Sturmian bounds for H₆⁵⁺ as a triangle with spokes

Nuclei 1–3 (charge 1) are at height z = 0, 1.8 from the z axis, at azimuths 0°, 120° and 240°; nuclei 4–6 (charge 1) are at height z = 0, 3.6 from the z axis, at azimuths 0°, 120° and 240°. They are held fixed. An electron in ℝ³, at distances r₁, …, r₆ from them, has H = −½Δ − 1/r₁ − … − 1/r₆ in atomic units. We enclose its ground energy E.

Bounds are rounded outwards (lower ones down, upper ones up), and the ratios Mv/v up for E's lower bound and down for its upper one. Gaps and percentages of −E come from the printed bounds.

The point group D₃h makes the sites within {1–3} and {4–6} equivalent. The table gives the distances Rᵢⱼ, the potential of the other charges Zⱼ, and ⟨H⟩ (rounded up) in each nucleus's own 1s orbital. Distances, overlaps and matrices are shown rounded, but used unrounded.
site | to 1 | to 2 | to 3 | to 4 | to 5 | to 6 | Σ Zⱼ/Rᵢⱼ | 1s energy
1 | 0 | 3.12 | 3.12 | 1.8 | 4.76 | 4.76 | 1.62 | −2.06
4 | 1.8 | 4.76 | 4.76 | 0 | 6.24 | 6.24 | 1.30 | −1.75
Site 1 gives E ≤ −2.06, and merging all 6 units of charge gives E ≥ −18.

In the inner product of −½Δ + k²/2, k/rᵢ = Σₙ Pᵢₙ/n, where Pᵢₙ projects on the n² Sturmians of shell n about site i (hydrogen orbitals, all with exponent k). So H ≥ −k²/2 exactly when K = Σ ZᵢPᵢₙ/n is at most k (Birman–Schwinger). Past shell N, replacing 1/n by 1/(N+1) raises K and gives a lower bound on E, while replacing it by 0 gives an upper bound. As Σₙ Pᵢₙ = 1, either leaves a finite matrix.

For N = 1, K ≤ 3 + ½Σ ZᵢPᵢ₁, and that sum's nonzero eigenvalues are those of Mᵢⱼ = S(Rᵢⱼ)Zⱼ, with the overlap S(R) = (1+kR)e^(−kR). For a positive v, the top one lies between the least and greatest (Mv)ᵢ/vᵢ (Collatz–Wielandt). At k = 3.55, S(1.8) = 0.012 and the rest are under 0.0005. Here are M, with its columns summed over equivalent sites, and a v:
M | 1–3 | 4–6 | v | Mv/v
1 | 1.000 | 0.012 | 1 | 1.013
4 | 0.012 | 1.000 | 1 | 1.013
So K ≤ 3 + 1.013/2 ≤ 3.55, and E ≥ −6.30125.
For the upper bound, K ≥ Σ ZᵢPᵢ₁. At k = 1.37, S(1.8) = 0.294, S(3.12) = 0.074, S(4.76) = 0.011 and S(6.24) = 0.0019. Here are M, with its columns summed over equivalent sites, and a v:
M | 1–3 | 4–6 | v | Mv/v
1 | 1.147 | 0.316 | 4 | 1.384
4 | 0.316 | 1.004 | 3 | 1.425
So K reaches 1.384 ≥ 1.37, and E ≤ −0.93845.

For N = 2, K ≤ 2 + Σ Zᵢ(2Pᵢ₁/3 + Pᵢ₂/6). The ground state is positive, hence symmetric, which leaves 6 functions: the 1s, the 2s and the 2p that points away from the centroid, each summed over equivalent sites and divided by the root of their number. With w = kR, overlaps along a bond are e^(−w) times −2w²/3 (1s, 2s), 1+w−2w²/3+w³/3 (2s, 2s), 2w(1+w)/3 (1s, facing 2p), w(1+w−w²)/3 (2s, facing 2p), 1+w−w³/3 (parallel 2pσ) and 1+w+w²/3 (2pπ). At k = 2.75, let G be the Gram matrix, and d be 2.75 − 2 divided by 2Zᵢ/3 or Zᵢ/6. Then G ≤ diag(d) proves K ≤ k.
G | 1s on 1–3 | 2s on 1–3 | 2p on 1–3 | 1s on 4–6 | 2s on 4–6 | 2p on 4–6 | d
1s on 1–3 | 1.004 | −0.019 | −0.018 | 0.042 | −0.116 | −0.140 | 1.125
2s on 1–3 | −0.019 | 1.065 | 0.060 | −0.116 | 0.215 | 0.220 | 4.5
2p on 1–3 | −0.018 | 0.060 | 1.060 | 0.139 | −0.215 | −0.242 | 4.5
1s on 4–6 | 0.042 | −0.116 | 0.139 | 1.000 | −1×10⁻⁵ | −1×10⁻⁵ | 1.125
2s on 4–6 | −0.116 | 0.215 | −0.215 | −1×10⁻⁵ | 1.000 | 0.0001 | 4.5
2p on 4–6 | −0.140 | 0.220 | −0.242 | −1×10⁻⁵ | 0.0001 | 1.000 | 4.5
diag(d) − G has the positive pivots 0.121, 3.43, 3.44, 0.101, 3.33 and 3.25, so E ≥ −3.78125.

More shells, with k tuned, give these bounds in interval arithmetic. Only functions invariant under D₃h are needed, as the ground state is positive.
N | functions | tail 6/(N+1) | lower | upper | gap/(−E) | time
1 | 2 | 3 | −6.15 | −0.96 | 235% | 10 ms
2 | 6 | 2 | −3.67 | −1.24 | 110% | 10 ms
3 | 14 | 3/2 | −2.81 | −1.56 | 57% | 10 ms
4 | 26 | 6/5 | −2.46 | −1.83 | 29% | 10 ms
6 | 68 | 6/7 | −2.26 | −2.10 | 7.2% | 20 ms
8 | 140 | 2/3 | −2.227 | −2.176 | 2.3% | 40 ms
12 | 406 | 6/13 | −2.216 | −2.202 | 0.63% | 0.1 s
16 | 888 | 6/17 | −2.2125 | −2.2068 | 0.26% | 0.9 s
20 | 1650 | 2/7 | −2.2115 | −2.2084 | 0.14% | 3.1 s
From N = 12 to 20 the gap falls like N^−3.0. The upper bound passes site 1's −2.06 by N = 6. An uncertified Ritz calculation in 294 Gaussians gives −2.2103.

A cut only misprices the weight beyond it. Here, uncertified, are the N = 20 trial state's weights ⟨Pᵢₙ⟩ in percent, the Gaussians' ⟨1/rᵢ⟩ = −∂E/∂Zᵢ, and the same derivative of the N = 2 lower bound.
site | n=1 | 2 | 3 | 4 | 5 | 6 | 7 | 8 | n>8 | ⟨1/rᵢ⟩ | at N=2
1 | 21.8 | 16.1 | 16.9 | 19.5 | 13.1 | 5.7 | 3.0 | 1.2 | 2.7 | 0.578 | 1.16
4 | 3.9 | 7.9 | 13.9 | 15.7 | 15.0 | 16.2 | 12.6 | 4.8 | 10.0 | 0.328 | 1.13
So ⟨−½Δ⟩ ≈ −2.210 + 3×0.578 + 3×0.328 ≈ 0.51. Cutting only some sites from 16 shells to 2 drops the lower bound from −2.213 to −2.843 for {4–6} (29% of −E) and −2.593 for {1–3} (17%).

Taking one nucleus away, with the others fixed, releases its repulsion less the rise in E:
removed | N | new E | repulsion lost | net energy released
1 | 12 | [−1.861, −1.846] | [1.6170, 1.6171] | [1.251, 1.270]
4 | 12 | [−1.972, −1.960] | [1.2962, 1.2963] | [1.044, 1.060]
Losing nucleus 1 provably releases most among these.